Stacking of close-packed layers, with J₁, J₂, J₃ and J₅

An infinite stack of close-packed layers has each layer in position A, B or C, unlike the one below. Let σᵢ = +1 if the step to layer i is A→B, B→C or C→A, and −1 otherwise. The energy is the sum over i of w = −J₁σᵢ₋₁σᵢ − J₂σᵢ₋₂σᵢ − J₃σᵢ₋₃σᵢ − J₅σᵢ₋₅σᵢ. Bound the least energy per layer, E₀, over all sequences, for (J₁, J₂, J₃, J₅) = (−3, −3, 1, 1), (−1, −1, 2, 1) and (−3, −2, −1, 4).

Call a layer h if its two neighbours have the same position, and c otherwise. Then σ changes sign exactly at the h layers, so the letters fix every term. A sequence is a walk v → v′ on 16 states, the last four symbols, and w(x) is the cost of appending x. For any function u, u(v′) − u(v) telescopes, so E₀ ≥ min [w + u(v′) − u(v)] over all steps. Any cycle's mean cost is an upper bound, and the best u reaches the minimum mean cycle.

For (−3, −3, 1, 1), no step is cheaper than appending h to cchc, so E₀ ≥ −3 − 3 − 1 − 1 = −8. Howard's policy iteration chooses one step p from each state, at first the cheapest. It keeps the best cycle, reroutes the states that miss it, and solves u(v) = w − (cycle mean) + u(v′) along p. The next round takes the steps of least w + u(v′). The table gives each round's p, after rerouting, and its u.

v | w(c) | w(h) | p₁ | u₁
cccc | 4 | −4 | h | −1
ccch | 2 | −2 | c | 0
cchc | 8 | −8 | h | −5
cchh | −2 | 2 | c | 0
chcc | 6 | −6 | h | −5
chch | 0 | 0 | c | 0
chhc | 6 | −6 | h | −1
chhh | 0 | 0 | c | 0
hccc | 6 | −6 | h | −3
hcch | 0 | 0 | c | −2
hchc | 6 | −6 | h | −3
hchh | 0 | 0 | c | 2
hhcc | 4 | −4 | h | −3
hhch | 2 | −2 | c | 2
hhhc | 8 | −8 | h | −3
hhhh | −2 | 2 | c | −2

Round 1: repeating (ch) = 4H gives E₀ ≤ −3. Take u = u₁. Then no excess Δ = w + u(v′) − u(v) + 3 is negative:

v | u | Δ(c) | Δ(h)
cccc | −1 | 7 | 0
ccch | 0 | 0 | 1
cchc | −5 | 11 | 0
cchh | 0 | 0 | 5
chcc | −5 | 11 | 0
chch | 0 | 0 | 5
chhc | −1 | 7 | 0
chhh | 0 | 0 | 1
hccc | −3 | 11 | 0
hcch | −2 | 0 | 5
hchc | −3 | 7 | 0
hchh | 2 | 0 | 1
hhcc | −3 | 7 | 0
hhch | 2 | 0 | 1
hhhc | −3 | 11 | 0
hhhh | −2 | 0 | 5

Δ vanishes along chch → hchc → chch, which repeats (ch), the polytype 4H with layers ABCB, so E₀ = J₂ = −3. No other cycle ties. A cheapest fault, …(ch) hchch (ch)…, pays 5 on chch → hchh. Now vary J₃ alone. As E₀ is concave, certificates at the crossings and limits (not shown) prove the whole table.

a ground state | E₀ | range
(cch) = 6H | (3J₃ − 1)/3 | J₃ ≤ −14/3
(cchch) = 15R | (3J₃ − 11)/5 | −14/3 ≤ J₃ ≤ −4/3
(ch) = 4H | −3 | −4/3 ≤ J₃ ≤ 4/3
(chh) = 9R | (−5 − 3J₃)/3 | J₃ ≥ 4/3

For (−1, −1, 2, 1), no step is cheaper than appending h to cchc, so E₀ ≥ −1 − 1 − 2 − 1 = −5.

v | w(c) | w(h) | p₁ | u₁
cccc | −1 | 1 | h | 2
ccch | 3 | −3 | h | −4/3
cchc | 5 | −5 | h | 0
cchh | −3 | 3 | c | −2/3
chcc | 1 | −1 | h | 2
chch | 1 | −1 | h | 8/3
chhc | 3 | −3 | h | 0
chhh | −1 | 1 | c | −2/3
hccc | 1 | −1 | h | 0
hcch | 1 | −1 | h | 2/3
hchc | 3 | −3 | h | 2
hchh | −1 | 1 | c | 4/3
hhcc | −1 | 1 | c | 4/3
hhch | 3 | −3 | h | 2/3
hhhc | 5 | −5 | h | −2
hhhh | −3 | 3 | c | −8/3

Round 1: repeating (hhc) = 9R gives E₀ ≤ −7/3. Take u = u₁. Then no excess Δ = w + u(v′) − u(v) + 7/3 is negative:

v | u | Δ(c) | Δ(h)
cccc | 2 | 4/3 | 0
ccch | −4/3 | 20/3 | 0
cchc | 0 | 28/3 | 0
cchh | −2/3 | 0 | 16/3
chcc | 2 | 4/3 | 0
chch | 8/3 | 8/3 | 0
chhc | 0 | 20/3 | 0
chhh | −2/3 | 0 | 4/3
hccc | 0 | 16/3 | 0
hcch | 2/3 | 8/3 | 0
hchc | 2 | 16/3 | 0
hchh | 4/3 | 0 | 4/3
hhcc | 4/3 | 0 | 8/3
hhch | 2/3 | 20/3 | 0
hhhc | −2 | 32/3 | 0
hhhh | −8/3 | 0 | 16/3

Δ vanishes along hchh → chhc → hhch → hchh, which repeats (chh), the polytype 9R with layers ABCBCACAB, so E₀ = (J₁ + J₂ − 3J₃ + J₅)/3 = −7/3. No other cycle ties. A cheapest fault, …(chh) hchh (chh)…, pays 4/3 on hchh → chhh. Now vary J₃ alone.

a ground state | E₀ | range
(cch) = 6H | (3J₃ − 1)/3 | J₃ ≤ −8/3
(cchch) = 15R | (3J₃ − 7)/5 | −8/3 ≤ J₃ ≤ 0
(chhhh) = 15R | (−7 − J₃)/5 | 0 ≤ J₃ ≤ 4/3
(chh) = 9R | (−1 − 3J₃)/3 | J₃ ≥ 4/3

For (−3, −2, −1, 4), no step is cheaper than appending h to chcc, so E₀ ≥ −3 − 2 − 1 − 4 = −10.

v | w(c) | w(h) | p₁ | u₁ | p₂ | u₂
cccc | 2 | −2 | h | 86/5 | h | 62/5
ccch | 4 | −4 | h | 14 | c | 46/5
cchc | 8 | −8 | h | 0 | h | 0
cchh | −2 | 2 | c | 64/5 | c | 64/5
chcc | 10 | −10 | h | −18/5 | h | −18/5
chch | −4 | 4 | c | 14/5 | c | 14/5
chhc | 0 | 0 | c | 48/5 | c | 48/5
chhh | 6 | −6 | h | 52/5 | h | 52/5
hccc | 10 | −10 | h | 46/5 | h | 22/5
hcch | −4 | 4 | c | 6/5 | c | 6/5
hchc | 0 | 0 | c | 8/5 | c | 8/5
hchh | 6 | −6 | h | 48/5 | h | 48/5
hhcc | 2 | −2 | h | 22/5 | h | 22/5
hhch | 4 | −4 | c | 54/5 | c | 54/5
hhhc | 8 | −8 | h | 8 | h | 8
hhhh | −2 | 2 | c | 56/5 | c | 56/5

Gaps are relative to the full range of the energy per layer, from the minimum to the maximum mean cycle, 56/5.
Round 1: repeating (hcchc) = 15R gives E₀ ≤ −26/5. The worst step, ccch → cchc, gives E₀ ≥ 4 − 14 = −10, a gap of 43%.
Round 2: repeating (hcchc) = 15R gives E₀ ≤ −26/5. Take u = u₂. Then no excess Δ = w + u(v′) − u(v) + 26/5 is negative:

v | u | Δ(c) | Δ(h)
cccc | 62/5 | 36/5 | 0
ccch | 46/5 | 0 | 24/5
cchc | 0 | 48/5 | 0
cchh | 64/5 | 0 | 24/5
chcc | −18/5 | 116/5 | 0
chch | 14/5 | 0 | 16
chhc | 48/5 | 0 | 32/5
chhh | 52/5 | 44/5 | 0
hccc | 22/5 | 116/5 | 0
hcch | 6/5 | 0 | 104/5
hchc | 8/5 | 0 | 32/5
hchh | 48/5 | 56/5 | 0
hhcc | 22/5 | 36/5 | 0
hhch | 54/5 | 0 | 0
hhhc | 8 | 48/5 | 0
hhhh | 56/5 | 0 | 36/5

Δ vanishes along chch → hchc → chcc → hcch → cchc → chch, which repeats (cchch), the polytype 15R with layers ABCACBCABACABCB, so E₀ = (3J₂ + 3J₃ − J₁ − 5J₅)/5 = −26/5. The only other such cycle, (chhhh) = 15R, shares no state with it, so there is no residual entropy. Now vary J₂ alone.

a ground state | E₀ | range
(ch) = 4H | J₂ | J₂ ≤ −10
(cchch) = 15R | (3J₂ − 20)/5 | −10 ≤ J₂ ≤ −2
(chhhh) = 15R | (−28 − J₂)/5 | −2 ≤ J₂ ≤ 7
(c) = 3C | −J₂ | J₂ ≥ 7